Cutting a C₂₀H₁₄ hydrocarbon with four hexagons into fragments: lower bounds in the Hubbard model

The molecule is C₂₀H₁₄, with the SMILES C=CC1=CC2=CC=CC3=CC4=CC=CC=C4C(=C23)C1=C. Its 20 carbons, numbered in that order, have one π orbital each, and the 23 bonds are 1–2–…–18, 19–20, 3–19, 5–18, 9–18, 11–16 and 17–19. The Hamiltonian is H = −t Σ hᵢⱼ + U Σ nᵢ↑nᵢ↓, where hᵢⱼ = Σσ (c†ᵢσ cⱼσ + h.c.) hops along a bond. Here t = 1 and U = 2, so energies are in units of t.

We bound E₀, the lowest energy of this finite lattice model with 20 π electrons, using interacting pieces of at most six atoms.

Bounds are rounded outwards (lower ones down, upper ones up), unless marked “about”. Gaps and percentages come from the printed numbers.

From above, the best determinant found, which breaks spin symmetry with |n↑ − n↓| up to 0.63, gives −17.328 and a matrix-product state of bond dimension 300 gives E₀ ≤ −18.617, with a hopping energy of −25.8. For a lower bound, put xᵢ = nᵢ − 1 and qᵢ = xᵢ²/2. Since Σxᵢ = 0, the on-site terms equal 2Σqᵢ. If H is cut into pieces, E₀ is at least the sum of their lowest eigenvalues, each taken over all electron numbers N and spins S (Anderson's bound).

Start with the bonds. Each term is shared equally among those of the 23 pieces that contain it. Like pieces share a row.

piece | how many | N, S | energy ≥
−h₁₂ + 2q₁ + q₂ | 1 | 2, 0 | −1.3861
−h₂₃ + q₂ + (2/3)q₃ | 9 | 2, 0 | −1.6263
−h₃,₁₉ + (2/3)(q₃ + q₁₉) | 7 | 2, 0 | −1.6943
−h₆₇ + q₆ + q₇ | 5 | 2, 0 | −1.5616
−h₁₉,₂₀ + (2/3)q₁₉ + 2q₂₀ | 1 | 2, 0 | −1.4416

So E₀ ≥ −1.3861 − 9×1.6263 − 7×1.6943 − 5×1.5616 − 1.4416 = −37.1325. The pieces' ground states disagree: ⟨q₁₉⟩ is 0.171 in {19, 20} but 0.209 in {17, 19} (the trial state has 0.187). Moving a little of a term to the piece where it contributes the higher energy raises the sum.

The next table tunes the shares, then adds a free-electron piece that spans the whole graph (its minimum is −Σ|one-electron levels|), and then lets overlapping pieces trade terms Sᵢ·Sⱼ, xᵢxⱼ and longer hops that cancel in the sum. A piece that lies inside a larger one is dropped. A linking piece is a bond that those rings miss, with its neighbours if that makes at most six.

pieces | how many | atoms in each | equal | tuned | free piece | trades | gap/hopping energy | seconds
bonds | 23 | 2 | −37.14 | −37.08 | −24.71 | −24.71 | 24% | 4.6
stars (an atom and its neighbours) | 18 | 3–4 | −22.83 | −21.00 | −20.90 | −20.82 | 8.5% | 7.2
connected triples | 34 | 3 | −25.60 | −24.17 | −22.03 | −21.94 | 13% | 16
hexagons with linking pieces | 6 | 4–6 | −22.49 | −21.89 | −20.78 | −20.60 | 7.7% | 12
connected sets of four | 59 | 4 | −25.92 | −20.81 | −20.72 | −20.19 | 6.1% | 66
bonds with all their neighbours | 21 | 4–6 | −23.02 | −20.55 | −20.47 | −19.51 | 3.5% | 76

For the bonds with all their neighbours, the three steps remove 56%, 2% and 22% of the equal shares' gap. The connected sets of four end above the hexagons with linking pieces, although the latter have up to six atoms. Without the free piece, the tuned bonds do worse than simply dropping U, which gives about −27.22.

Here is a whole certificate on the hexagons with linking pieces, with the shares from the column “free piece” rounded. A piece's slack is its mean in the trial state less its bound.

piece | copies | N, S | energy ≥ | slack
−h₁₂ − 0.9h₂₃ − 0.5h₃₄ − 0.3h₃,₁₉ + 2(q₁ + q₂ + q₃) + 0.5q₄ − 0.1q₁₉ | 1 | 4, 0 or 6, 0 | −2.353 | 0.125
−0.3(h₃₄ + h₅,₁₈) − 0.4h₄₅ − 0.1h₁₇,₁₈ + 0.1q₃ + 1.5q₄ + 1.2q₅ + 0.2q₁₇ + 0.9q₁₈ | 1 | 5, 1/2 | −0.785 | 0.331
−0.5h₃,₁₉ − 0.6h₁₇,₁₉ − 0.9h₁₉,₂₀ − 0.1q₃ + 0.3q₁₇ + 2.1q₁₉ + 2q₂₀ | 1 | 3, 1/2 or 5, 1/2 | −1.608 | 0.137
−0.5(h₅₆ + h₈₉) − 0.9(h₆₇ + h₇₈) − 0.1h₉,₁₈ + 0.8q₅ + 2(q₆ + q₇ + q₈) + q₉ − 0.1q₁₈ | 1 | 6, 0 | −2.322 | 0.254
−0.4(h₉,₁₀ + h₁₀,₁₁) − 0.3(h₉,₁₈ + h₁₆,₁₇ + h₁₇,₁₈) − 0.2h₁₁,₁₆ + q₉ + 2q₁₀ + 0.8q₁₁ + 0.6q₁₆ + 1.5q₁₇ + 1.2q₁₈ | 1 | 6, 0 | −1.240 | 0.554
−0.5(h₁₁,₁₂ + h₁₅,₁₆) − 0.2h₁₁,₁₆ − (h₁₂,₁₃ + h₁₃,₁₄) − 0.9h₁₄,₁₅ + 1.2q₁₁ + 2(q₁₂ + q₁₃ + q₁₄ + q₁₅) + 1.4q₁₆ | 1 | 6, 0 | −3.338 | 0.299
−0.1(h₂₃ + h₆₇ + h₇₈ + h₁₄,₁₅ + h₁₉,₂₀) − 0.2(h₃₄ + h₃,₁₉) − 0.6(h₄₅ + h₉,₁₀ + h₉,₁₈ + h₁₀,₁₁ + h₁₁,₁₆ + h₁₇,₁₈) − 0.5(h₅₆ + h₈₉ + h₁₁,₁₂ + h₁₅,₁₆) − 0.7(h₅,₁₈ + h₁₆,₁₇) − 0.4h₁₇,₁₉ | 1 | free | −9.232 | 0.561

So E₀ ≥ −2.353 − 0.785 − 1.608 − 2.322 − 1.240 − 3.338 − 9.232 = −20.878. The slacks add up to 2.261, which is this certificate's gap, and 25% of that lies in the free piece. The best entry in the table of all the cuts gives −19.51 ≤ E₀ ≤ −18.617.